A ground-state mean from energy bounds: an Ising model with transverse fields on some sites on a graph of six sites and seven bonds

Each site has a spin ½ with Pauli matrices X, Y, Z, and a string is a product of these. Enclose ⟨O⟩ in any ground state, for
  (a) H = 4Z₁Z₂ + 4Z₁Z₃ + 4Z₂Z₄ + 4Z₂Z₅ + 4Z₃Z₄ + 4Z₃Z₅ + Z₅Z₆ − 2X₁ − 2X₂ − 3X₅
    O = −Z₁Z₂ − Z₁Z₃ − Z₂Z₄ − Z₂Z₅ − Z₃Z₄ − Z₃Z₅ − Z₅Z₆
  (b) H = −2Z₁Z₂ − 2Z₁Z₃ − 2Z₂Z₄ − 2Z₂Z₅ − 2Z₃Z₄ − 2Z₃Z₅ − 2Z₅Z₆ − 3X₂ − X₃ − 4X₅
    O = X₂ + X₃ + X₅

Bounds are rounded outwards (lower ones down, upper ones up). Percentages come from the rounded numbers as printed.

(a) For an upper bound, take these blocks side by side (unnormalized, with Z = 1 on ↑):
  |↑↑⟩ + 7|↓↑⟩ on sites 1 and 3, with ⟨X₁⟩ = 7/25, ⟨Z₁⟩ = ⟨Z₁Z₃⟩ = −24/25, ⟨Z₃⟩ = 1
  7|↑↓⟩ + |↓↓⟩ on sites 2 and 4, with ⟨X₂⟩ = 7/25, ⟨Z₂⟩ = 24/25, ⟨Z₄⟩ = −1, ⟨Z₂Z₄⟩ = −24/25
  |↑↑⟩ + 6|↓↑⟩ on sites 5 and 6, with ⟨X₅⟩ = 12/37, ⟨Z₅⟩ = ⟨Z₅Z₆⟩ = −35/37
A term's mean is the product of its parts' means in the blocks. This gives ⟨H⟩ = 4·(−24/25)·(24/25) + 4·(−24/25) + 4·(−24/25) + 4·(24/25)·(−35/37) + 4·(−1) + 4·(−35/37) − 35/37 − 2·(7/25) − 2·(7/25) − 3·(12/37) ≤ −25.8215.

If K = H + λO has ⟨K⟩ ≥ L in every state, then in a ground state λ⟨O⟩ is at least L minus the trial energy.

For λ = 1, K = 3Z₁Z₂ + 3Z₁Z₃ + 3Z₂Z₄ + 3Z₂Z₅ + 3Z₃Z₄ + 3Z₃Z₅ − 2X₁ − 2X₂ − 3X₅. On any set of mutually anticommuting strings P, Σ⟨P⟩² ≤ 1, because the operator Σ⟨P⟩P has the mean Σ⟨P⟩² and squares to that same number. These inequalities can be added with weights. The weighted sets
  1 × {Z₁Z₂, X₁}
  1 × {Z₁Z₂, X₂}
  2 × {Z₁Z₃, X₁}
  2 × {Z₂Z₄, X₂}
  2 × {Z₃Z₄}
  2 × {Z₂Z₅, X₅}
  2 × {Z₃Z₅, X₅}
add up to 2⟨Z₁Z₂⟩² + 2⟨Z₁Z₃⟩² + 2⟨Z₂Z₄⟩² + 2⟨Z₂Z₅⟩² + 2⟨Z₃Z₄⟩² + 2⟨Z₃Z₅⟩² + 3⟨X₁⟩² + 3⟨X₂⟩² + 4⟨X₅⟩² ≤ 12. By Cauchy–Schwarz, with each squared coupling divided by its coefficient in that sum,
  ⟨K⟩² ≤ 12·(9/2 + 9/2 + 9/2 + 9/2 + 9/2 + 9/2 + 4/3 + 4/3 + 9/4) = 383,
so ⟨O⟩ ≥ (−√383 + 25.8215) ≥ 6.251.

For λ = −4, K = 8Z₁Z₂ + 8Z₁Z₃ + 8Z₂Z₄ + 8Z₂Z₅ + 8Z₃Z₄ + 8Z₃Z₅ + 5Z₅Z₆ − 2X₁ − 2X₂ − 3X₅. The weighted sets
  2 × {Z₁Z₂, X₁}
  1 × {Z₁Z₂, X₂}
  3 × {Z₁Z₃, X₁}
  3 × {Z₂Z₄, X₂}
  3 × {Z₃Z₄}
  1 × {Z₂Z₅, X₂}
  2 × {Z₂Z₅, X₅}
  3 × {Z₃Z₅, X₅}
  2 × {Z₅Z₆, X₅}
add up to 3⟨Z₁Z₂⟩² + 3⟨Z₁Z₃⟩² + 3⟨Z₂Z₄⟩² + 3⟨Z₂Z₅⟩² + 3⟨Z₃Z₄⟩² + 3⟨Z₃Z₅⟩² + 2⟨Z₅Z₆⟩² + 5⟨X₁⟩² + 5⟨X₂⟩² + 7⟨X₅⟩² ≤ 20. By Cauchy–Schwarz,
  ⟨K⟩² ≤ 20·(64/3 + 64/3 + 64/3 + 64/3 + 64/3 + 64/3 + 25/2 + 4/5 + 4/5 + 9/7) = 20074/7,
so ⟨O⟩ ≤ (√(20074/7) − 25.8215)/4 ≤ 6.933.

Hence 6.251 ≤ ⟨O⟩ ≤ 6.933, which is 4.9% of [−7, 7]. Numerically (uncertified) ⟨O⟩ ≈ 6.739.

(b) For an upper bound, take these blocks side by side:
  7|↑↑⟩ + |↑↓⟩ on sites 1 and 3, with ⟨Z₁⟩ = 1, ⟨X₃⟩ = 7/25, ⟨Z₃⟩ = ⟨Z₁Z₃⟩ = 24/25
  4|↑↑⟩ + |↓↑⟩ on sites 2 and 4, with ⟨X₂⟩ = 8/17, ⟨Z₂⟩ = ⟨Z₂Z₄⟩ = 15/17, ⟨Z₄⟩ = 1
  3|↑↑⟩ + |↓↑⟩ on sites 5 and 6, with ⟨X₅⟩ = 3/5, ⟨Z₅⟩ = ⟨Z₅Z₆⟩ = 4/5
This gives ⟨H⟩ = −2·(15/17) − 2·(24/25) − 2·(15/17) − 2·(15/17)·(4/5) − 2·(24/25) − 2·(24/25)·(4/5) − 2·(4/5) − 3·(8/17) − 7/25 − 4·(3/5) ≤ −16.0089.

For λ = 1, K = −2Z₁Z₂ − 2Z₁Z₃ − 2Z₂Z₄ − 2Z₂Z₅ − 2Z₃Z₄ − 2Z₃Z₅ − 2Z₅Z₆ − 2X₂ − 3X₅. The weighted sets
  1 × {Z₁Z₂, X₂}
  1 × {Z₁Z₃}
  1 × {Z₂Z₄, X₂}
  1 × {Z₃Z₄}
  1 × {Z₂Z₅, X₅}
  1 × {Z₃Z₅, X₅}
  1 × {Z₅Z₆, X₅}
add up to ⟨Z₁Z₂⟩² + ⟨Z₁Z₃⟩² + ⟨Z₂Z₄⟩² + ⟨Z₂Z₅⟩² + ⟨Z₃Z₄⟩² + ⟨Z₃Z₅⟩² + ⟨Z₅Z₆⟩² + 2⟨X₂⟩² + 3⟨X₅⟩² ≤ 7. By Cauchy–Schwarz,
  ⟨K⟩² ≤ 7·(4 + 4 + 4 + 4 + 4 + 4 + 4 + 4/2 + 9/3) = 231,
so ⟨O⟩ ≥ (−√231 + 16.0089) ≥ 0.810.

For λ = −3/2, K = −2Z₁Z₂ − 2Z₁Z₃ − 2Z₂Z₄ − 2Z₂Z₅ − 2Z₃Z₄ − 2Z₃Z₅ − 2Z₅Z₆ − (9/2)X₂ − (5/2)X₃ − (11/2)X₅. The weighted sets
  5 × {Z₁Z₂, X₂}
  4 × {Z₁Z₃, X₃}
  5 × {Z₂Z₄, X₂}
  4 × {Z₃Z₄, X₃}
  1 × {Z₂Z₅, X₂}
  4 × {Z₂Z₅, X₅}
  5 × {Z₃Z₅, X₅}
  5 × {Z₅Z₆, X₅}
add up to 5⟨Z₁Z₂⟩² + 4⟨Z₁Z₃⟩² + 5⟨Z₂Z₄⟩² + 5⟨Z₂Z₅⟩² + 4⟨Z₃Z₄⟩² + 5⟨Z₃Z₅⟩² + 5⟨Z₅Z₆⟩² + 11⟨X₂⟩² + 8⟨X₃⟩² + 14⟨X₅⟩² ≤ 33. By Cauchy–Schwarz,
  ⟨K⟩² ≤ 33·(4/5 + 4/4 + 4/5 + 4/5 + 4/4 + 4/5 + 4/5 + (81/4)/11 + (25/4)/8 + (121/4)/14) = 79707/224,
so ⟨O⟩ ≤ (√(79707/224) − 16.0089)/(3/2) ≤ 1.904.

Hence 0.810 ≤ ⟨O⟩ ≤ 1.904, which is 18% of [−3, 3]. Numerically ⟨O⟩ ≈ 1.233.